The one-dimensional exponential model of [Be–He]²⁺

Four electrons on a continuous line repel by w(r) = exp(−r/3), in atomic units. Fixed nuclei of charges 4 and 2 at x = −0.5 and 0.5 attract each with v(x) = −4 exp(−|x + 0.5|/3) − 2 exp(−|x − 0.5|/3). E is the lowest singlet. Nuclear repulsion is not included.

Bounds, including those on v and orbital energies, are rounded outwards (lower ones down, upper ones up). Gaps come from the printed numbers.

Cutting the line at ±8 with Neumann conditions can only lower E, and v ≥ −0.446 outside. With one, two, three or four electrons out there, their repulsion dropped and the rest bounded as below, the energy is at least −10.617 − 0.446 = −11.063, −8.420 − 2 × 0.446 = −9.312, −4.604 − 3 × 0.446 = −5.942 or −4 × 0.446 = −1.784. So a lower bound for |x| < 8 holds on the whole line, up to −11.063.

At the nuclei, v(−0.5) = −4 − 2 exp(−1/3) = −5.433 and v(0.5) = −4 exp(−1/3) − 2 = −4.866. Inside the cuts, orbitals 1 to 4 have energies of at least −4.604, −3.459, −2.626, −2.019. Dropping w gives E ≥ −2 × 4.604 − 2 × 3.459 = −16.126.

A preliminary trial state gives E ≤ −12.2. Bazley's inequality w ≥ P[P(w + c)⁻¹P]⁻¹P − c holds for any projection P and shift c > 0. If P keeps the orbital products with energy under the cutoff −12.2 + 6c, all others stay at or above −12.2, and a finite matrix gives the bound. Projected singly, the pairs in the orbitals (1,1,2,2), even or odd under exchange, would trade means for harmonic means:
pair | number | ⟨w⟩ | 1/⟨1/(w + 0.2)⟩ − 0.2
(1,1) even | 1 | 0.795 | 0.774
(1,2) odd | 3 | 0.688 − 0.079 ≈ 0.609 | 0.587
(1,2) even | 1 | 0.688 + 0.079 ≈ 0.767 | 0.739
(2,2) even | 1 | 0.655 | 0.600
First order is about −16.126 + 0.795 + 3 × 0.609 + 0.767 + 0.655 ≈ −12.082. The cutoff −11 keeps 73 singlets and gives −12.212. The best trial state's main configurations in the first eight orbitals have these uncertified weights.
orbitals | energy | in that matrix's lowest state | in the best trial state
(1,1,2,2) | −2 × 4.604 − 2 × 3.459 = −16.126 | 0.9051 | 0.9033
(1,1,2,4) | −2 × 4.604 − 3.459 − 2.019 = −14.686 | 0.0678 | 0.0689
(1,2,2,3) | −4.604 − 2 × 3.459 − 2.626 = −14.148 | 0.0182 | 0.0186
(1,1,3,3) | −2 × 4.604 − 2 × 2.626 = −14.460 | 0.0082 | 0.0083
(1,1,4,4) | −2 × 4.604 − 2 × 2.019 = −13.246 | 0.0003 | 0.0003
all others | – | 0.0004 | 0.0006

Rayleigh–Ritz with walls at ±8 gives upper bounds, and gaps are relative to w's effect, 3.92.
c | cutoff | Neumann states | lower | upper | gap | time
0.2 | −11 | 73 | −12.2114 | −12.2047 | 0.17% | 70 ms
0.5 | −9.2 | 225 | −12.2079 | −12.2052 | 0.069% | 0.10 s
1 | −6.2 | 962 | −12.20637 | −12.20541 | 0.024% | 0.53 s
So −12.20637 ≤ E ≤ −12.20541. Removing electrons in turn (the least spin is lowest, by Lieb–Mattis) leaves [Be–He]³⁺ in [−10.61700, −10.61648], costing 1.58841 to 1.58989, then [Be–He]⁴⁺ in [−8.41950, −8.41948], costing 2.19698 to 2.19752, then [Be–He]⁵⁺ in [−4.60324, −4.60323], costing 3.81624 to 3.81627.

Moving the two nuclei gives:
distance | nuclear repulsion | that plus E
0.5 | 8w(0.5) = 6.7719 | [−5.6623, −5.6605]
1 | 8w(1) = 5.7322505 | [−6.47412, −6.47315]
1.5 | 8w(1.5) = 4.8522 | [−7.0317, −7.0301]
2.5 | 8w(2.5) = 3.4768 | [−7.6076, −7.6055]
The total falls at each step outwards.